38 particles with the image-screened repulsion 1/r − 1/√(r² + 1) in a periodic 2D cell

38 identical classical particles lie in a periodic cell of area 38, which is a square. They and their images interact by v(r) = 1/r − 1/√(r² + 1). Enclose e₀, the least value of the energy per particle e.

Bounds, including those on the frustration, are rounded outwards (lower ones down, upper ones up). Gaps come from the printed bounds.

The edges are 6.164, 6.164, and the wave exp(2πik·x) with indices (n₁ n₂) has k² = q/38, where q = n₁² + n₂². Take Ewald's split v = s + w with s = ∫ exp(−τr²) (1 − exp(−τ)) dτ/√(πτ) over τ > π, and let a hat denote the Fourier transform. Then e = b + ½ Σ s(r) + ½ Σ m ŵ(k). The first sum is over a particle's partners and images, averaged over particles, and the second over k ≠ 0, with m = |Σ exp(2πik·x)|²/1444. The constant is b = [ŵ(0) − w(0)]/2 = 1.64042. Both sums are nonnegative, so e₀ ≥ 1.6404.

A Bravais lattice fits if its reciprocal basis has integer indices with determinant ±38. The best found are:
basis | q | first three r (partners) | ½ Σ s | ½ Σ m ŵ | e, at most
(2 −6) (5 4) | 40, 41 | 1.026 (2), 1.039 (2), 1.181 (2) | 0.020851 | 0.019554 | 1.68083
(1 6) (6 −2) | 37, 40 | 0.987 (2), 1.026 (2), 1.308 (2) | 0.02375 | 0.02218 | 1.68635
(5 −3) (1 7) | 34, 50 | 0.946 (2), 1.147 (2), 1.17 (2) | 0.024589 | 0.022914 | 1.68793
(5 2) (4 −6) | 29, 52 | 0.874 (2), 1.17 (2), 1.308 (2) | 0.0356 | 0.0328 | 1.7089
None of 304 numerical descents beats the first.

Following Delsarte and Yudin, move a function g(x) = Σ g_k cos(2πk·x)/38 from the first sum to the second. Both stay nonnegative if g lies below s summed over images and g_k ≥ −ŵ(k), and the bound rises by [g₀ − g(0)]/2. Linear programs find g, and Taylor bounds on boxes prove the inequality. Gaps are relative to the 0.0404 between b and the upper bound. Unused waves have g_k = 0, so their ½ Σ m ŵ is dropped, which is listed for the best trial on the same scale. The relaxed (dual) optimum can give an unused wave an impossible m ≤ −0.002, and the first with k² < 5.5 is named.
q up to | waves | lower bound | gap | dropped | violated | seconds
10 | 36 | 1.6428 | 94% | 48% | m(3 2) = −0.54 | 0.1
25 | 80 | 1.6555 | 63% | 48% | m(5 1) = −0.29 | 0.2
41 | 136 | 1.6621 | 46% | 6.0% | m(7 3) = −0.0085 | 0.4
85 | 276 | 1.67827 | 6.3% | under 0.1% | m(8 5) = −0.054 | 0.6
125 | 400 | 1.67863 | 5.4% | under 0.1% | m(8 8) = −0.046 | 1.1
185 | 592 | 1.67868 | 5.3% | under 0.1% | m(10 10) = −0.060 | 0.8
So 1.67868 ≤ e₀ ≤ 1.68083.

Some waves of the best certificate, with m averaged over those related by symmetry (uncertified; 0 means zero within the solvers' tolerance):
indices | number | q | k | ŵ | ŵ + g_k | m, relaxed | m, trial
(1 0) | 4 | 1 | 0.162 | 2.00 | 2.04 | 0 | 0
(1 1) | 4 | 2 | 0.229 | 1.44 | 1.47 | 0 | 0
(2 0) | 4 | 4 | 0.324 | 0.889 | 0.909 | 0 | 0
(4 3) | 8 | 25 | 0.811 | 0.0461 | 0.0252 | 0 | 0
(5 0) | 4 | 25 | 0.811 | 0.0461 | 0.0260 | 0 | 0
(5 1) | 8 | 26 | 0.827 | 0.0411 | 0.0217 | 0 | 0
(5 2) | 8 | 29 | 0.874 | 0.0294 | 0.0117 | 0 | 0
(4 4) | 4 | 32 | 0.918 | 0.0211 | 0.00555 | 0 | 0
(5 3) | 8 | 34 | 0.946 | 0.0170 | 0.0031 | 0 | 0
(6 0) | 4 | 36 | 0.973 | 0.0137 | 0.00064 | 0 | 0
(6 1) | 8 | 37 | 0.987 | 0.0123 | 0.00036 | 0 | 0
(6 2) | 8 | 40 | 1.026 | 0.00901 | 0 | 0.12 | 0.25
(5 4) | 8 | 41 | 1.039 | 0.00812 | 0 | 0.21 | 0.25
(6 3) | 8 | 45 | 1.088 | 0.00538 | 0 | 0.19 | 0
(7 0) | 4 | 49 | 1.136 | 0.00359 | 0 | 0.25 | 0
(5 5) | 4 | 50 | 1.147 | 0.00325 | 0 | 0.024 | 0
(7 1) | 8 | 50 | 1.147 | 0.00325 | 0 | 0.098 | 0
(6 4) | 8 | 52 | 1.170 | 0.00266 | 0.00031 | 0 | 0
(7 2) | 8 | 53 | 1.181 | 0.00241 | 0.00051 | 0 | 0.25
(7 3) | 8 | 58 | 1.235 | 0.00147 | 0.0012 | 0 | 0
Over all waves, and from unrounded values, the trial's ½ Σ (ŵ + g_k) m is 31% of the gap, with 24% from (7 2), and its pairs' s − g is the rest.

The infinite triangular crystal has e = 1.67780. This cell provably frustrates it, by between 0.00088 and 0.0031 per particle.